The 3dδ level of He⁺ beside an antiproton at R = 3 bohr

An electron in ℝ³ has H = −½Δ − 2/r_A + 1/r_B in atomic units, with A and B fixed 3 apart. In ξ = (r_A+r_B)/3 and η = (r_B−r_A)/3, 3dδ has axial angular momentum m = 2, no node in ξ and no node in η. We enclose the 3dδ eigenvalue E.

Bounds are rounded outwards (lower ones down, upper ones up). Gaps and percentages come from the printed numbers, unless stated otherwise.

At R = 0 the level is the 3d state of charge 1, at −1/18. At large R, 3dδ becomes A's n = 3 parabolic state with n₁ = 0, n₂ = 0, at −2/9.

With E = −(2/9)p², 2r_Ar_B(H−E) splits into
X = −∂(ξ²−1)∂ + 4/(ξ²−1) + p²(ξ²−1) − 3ξ on ξ > 1 and Y = −∂(1−η²)∂ + 4/(1−η²) + p²(1−η²) − 9η on |η| < 1.
Let α be X's lowest eigenvalue, and β Y's lowest. Both grow with p, and they cancel at the p of 3dδ. So any p and λ with α ≥ λ ≥ −β prove E ≥ −(2/9)p², and the reverse inequalities prove the reverse.

For a lower bound take p = 0.555 and λ = −4.5, and put ν = 3/2p = 100/37 and x = 1.11(ξ−1). Expand in Laguerre functions, f = x e^(−x/2) Σ cₖLₖ⁽²⁾(x), whose squared norms go as the binomials C(k+2,2). X is the diagonal 2.22(k+3/2) − ν(ν−1) − 3, plus D†D with D = x d/dx + x/2 − 63/37, minus 2.22/(x+2.22). D†D is a sum of squares that link neighbouring k. The last term is −1 plus more squares, since f²x/(x+2.22) is the minimum of (f−d)² + xd²/2.22 over a second series d with coefficients dₖ. Dropping the squares that reach k ≥ 2 can only lower X + 4.5. It leaves a diagonal tail ≥ 3.66 and this form, exact in the proof and rounded here:
−0.7719c₀² + 4.344c₁² + (0.7027c₀ + 3c₁)² + (c₀ − d₀)² + 3(c₁ − d₁)² + 1.351(d₀ − d₁)².
Gaussian elimination, here and below on the exact form, gives the pivots 2.35 (d₀), 0.297 (c₀), 2.46 (d₁), 0.883 (c₁). Each negative one counts an eigenvalue under λ, and with no negative pivot, α ≥ −4.5.

On series Σ (2l+1)uₗPₗ⁽²⁾(η) of associated Legendre functions, Y − 4.5 has the form Σ C(l+2,4)[(2l+1)(l²+l−13.5)uₗ² + 9(l+3)(uₗ−uₗ₊₁)² + 0.308025(l+3)(l+4)(uₗ−uₗ₊₂)²/(2l+3)]. Dropping the squares that reach l ≥ 6 leaves a tail ≥ 28.5 and this symmetric 4×4 band matrix:
l | diagonal | to l+1 | to l+2 | pivot
2 | 8.820 | −45 | −1.320 | 8.82
3 | 269.7 | −270 | −7.187 | 40.1
4 | 2094 | −945 | – | 184
5 | 7305 | – | – | 1920
With no negative pivot, β ≥ 4.5 and E ≥ −(2/9)(0.555)² ≥ −0.06845.

For an upper bound keep every square, but set the coefficients with k ≥ 2 or l ≥ 6 to zero, which can only raise α and β. At p = 0.552, λ = −4.53 and ν = 125/46, X + 4.53 gives
−0.8248c₀² + 4.150c₁² + (0.7174c₀ + 3c₁)² + 3(−0.2826c₁)² + (c₀ − d₀)² + 3(c₁ − d₁)² + 1.359(d₀ − d₁)² + 5.435d₁²,
which is about −0.71 at (d₀, c₀, d₁, c₁) = (3, 7, 0, −1), so α < −4.53. Y − 4.53 gives Σ C(l+2,4)[(2l+1)(l²+l−13.53)uₗ² + 9(l+3)(uₗ−uₗ₊₁)² + 0.304704(l+3)(l+4)(uₗ−uₗ₊₂)²/(2l+3)], which is about −10 at (u₂, u₃, u₄, u₅) = (34, 7, 1, 0). So β < 4.53 and E < −0.06771.

Keeping N Laguerre and L Legendre terms, and tuning p, gives these bounds on E. The spreads are the distances between the two bounds on α, and on β, at the true p.
N | L | α spread | β spread | lower | upper | gap/(−E) | time
0 | 0 | – | – | −0.329 | none | – | 6 ms
2 | 2 | 0.01 | 3 | −0.113 | −0.066 | 69% | 8 ms
2 | 4 | 0.01 | 0.007 | −0.06827 | −0.06809 | 0.26% | 8 ms
3 | 6 | 0.0008 | 1×10⁻⁶ | −0.0681328 | −0.0681245 | 0.012% | 7 ms
4 | 6 | 0.0001 | 1×10⁻⁶ | −0.0681276 | −0.0681263 | 0.0019% | 8 ms
5 | 6 | 2×10⁻⁵ | 1×10⁻⁶ | −0.06812683 | −0.06812657 | 0.00038% | 8 ms
6 | 6 | 6×10⁻⁶ | 1×10⁻⁶ | −0.068126693 | −0.068126618 | 0.00011% | 8 ms
8 | 8 | 6×10⁻⁷ | 5×10⁻¹¹ | −0.0681266384 | −0.0681266328 | 8.2×10⁻⁶% | 10 ms
The first row, with no squares, solves 6p + 1.5/p − 2.25/p² = 7. With long cuts but one whole group of squares omitted, the bound is −0.237 without 9(1−η) (248% too low), −0.0742 without the differences of the dₖ (8.9% too low), −0.0707 without p²(1−η²) (3.8% too low) and −0.0707 without D†D (3.8% too low).

Uncertified, the eigenfunctions of X and Y for 3dδ have ⟨ξ⟩ = 4.426, ⟨ξ²⟩ = 22.98, ⟨η⟩ = 0.353 and ⟨η²⟩ = 0.225. So ⟨1/r_A⟩ = (2/3)(4.426 + 0.353)/(22.98 − 0.225) = 0.140, ⟨1/r_B⟩ = (2/3)(4.426 − 0.353)/(22.98 − 0.225) = 0.119. Their unrounded values give ⟨−½Δ⟩ = 0.0926 and, by the virial theorem, dE/dR = −0.0081.

Stretching the pair in 3dδ, cuts that reach a gap of 0.01% before rounding give:
R | p | N | L | E
1.5 | 0.26 | 3 | 4 | [−0.058735, −0.058732]
3 | 0.55 | 4 | 5 | [−0.068129, −0.068126]
5 | 1.0 | 4 | 6 | [−0.087575, −0.087571]
8 | 1.9 | 3 | 7 | [−0.11744, −0.11742]
12 | 3.2 | 3 | 9 | [−0.14523, −0.14522]
25 | 7.6 | 2 | 12 | [−0.18290, −0.18289]